A stack of four layers of electrons

Fermions with the Coulomb interaction fill parallel planes, each with density 1/(πr_s²) and a neutralizing background in that plane, with no tunnelling. In Hartree units, we bound the ground-state energy per particle, ε, for d = 8, 15 and 40.

Layer | Height z | Charge | r_s | Flavours | Principal masses
1 | 0 | −1 | 15 | 6 | 0.5
2 | d | −1 | 30 | 6 | 5
3 | 3d | −1 | 30 | 2 | 5, 45
4 | 5d | −1 | 30 | 2 | 1, 9

Bounds on ε are rounded outwards (lower ones down, upper ones up). Gaps and the trial's gain come from the printed numbers.

A layer with ν flavours has kinetic energy at least t = 1/(ν m r_s²), and its Fermi sea has the exchange energy −8/(3π√ν r_s), with m the masses' geometric mean and exchange reduced by the ellipse. From above, each layer is independently a sea, a polarized sea or a crystal (a polarized determinant of Gaussians on a triangular lattice). Let x be its share of the particles.

Layer | Share x | t | Exchange | Best state | Kinetic | Potential
1 | 4/7 | 0.00148 | −0.0231 | crystal | 0.01276 | −0.06289
2 | 1/7 | 0.0000370 | −0.0116 | crystal | 0.00117 | −0.03555
3 | 1/7 | 0.0000370 | −0.0186 | crystal | 0.000890 | −0.03592
4 | 1/7 | 0.000185 | −0.0186 | crystal | 0.00202 | −0.03470
So Σxt = 0.00088 and ε ≤ −0.0432.

From below (Onsager, Lieb–Narnhofer), smear each charge of layer i, and its background, over a ball of radius Rᵢ, and let zᵢⱼ be the layers' distances. By Newton's theorem that can only lower repulsion. The smeared energy is positive, once the self-energies 3x/(5R) are added. A sheet's potential is −2πn|z|, so unsmearing the backgrounds costs xᵢ⟨|zᵢⱼ + h − h′| − zᵢⱼ⟩/r_s,j² for each ordered pair of layers, h and h′ being heights in their balls. Within a layer that's 18xR/(35r_s²). For hollow shells 3/5 and 18/35 become 1/2 and 2/3.

d = 8 | 1 | 2 | 3 | 4
R | 14.8 | 15.6 | 21.2 | 25.4
R/r_s | 0.99 | 0.52 | 0.71 | 0.85
self-energy | 0.02317 | 0.00549 | 0.00404 | 0.00337
own background | 0.01933 | 0.00127 | 0.00173 | 0.00207
The overlap 1–2 (14.8 + 15.6 > 8) costs 0.00282, 3–4 (21.2 + 25.4 > 16) costs 0.00066, 2–3 (15.6 + 21.2 > 16) costs 0.00027 and 1–3 (14.8 + 21.2 > 24) costs 0.00009. The remaining overlaps 1–4 and 2–4 together cost less than 0.00001. So ε ≥ 0.00088 − 0.03607 − 0.02440 − 0.00385, which certifies −0.0635.

d = 15 | 1 | 2 | 3 | 4
R | 15.5 | 19.3 | 27.8 | 29.1
R/r_s | 1.0 | 0.64 | 0.93 | 0.97
self-energy | 0.02212 | 0.00444 | 0.00308 | 0.00295
own background | 0.02024 | 0.00158 | 0.00227 | 0.00238
The overlap 1–2 (15.5 + 19.3 > 15) costs 0.00105, 3–4 (27.8 + 29.1 > 30) costs 0.00018 and 2–3 (19.3 + 27.8 > 30) costs 0.00005. So ε ≥ 0.00088 − 0.03259 − 0.02647 − 0.00128, which certifies −0.0595.

d = 40 | 1 | 2 | 3 | 4
R | 16.2 | 31.8 | 32.4 | 32.4
R/r_s | 1.1 | 1.1 | 1.1 | 1.1
self-energy | 0.02116 | 0.00270 | 0.00265 | 0.00265
own background | 0.02116 | 0.00260 | 0.00264 | 0.00264
The overlap 1–2 costs less than 0.00001. So ε ≥ 0.00088 − 0.02916 − 0.02904 − 0.00001, which certifies −0.0574.

ε ≥ | d = 8 | d = 15 | d = 40
equal shells | −0.0677 (R = 13.3) | −0.0642 (R = 14.4) | −0.0626 (R = 15.8)
unequal shells | −0.0663 | −0.0620 | −0.0597
unequal balls | −0.0635 | −0.0595 | −0.0574
best gap/0.0441, the trial's gain over Σxt | 46% | 37% | 32%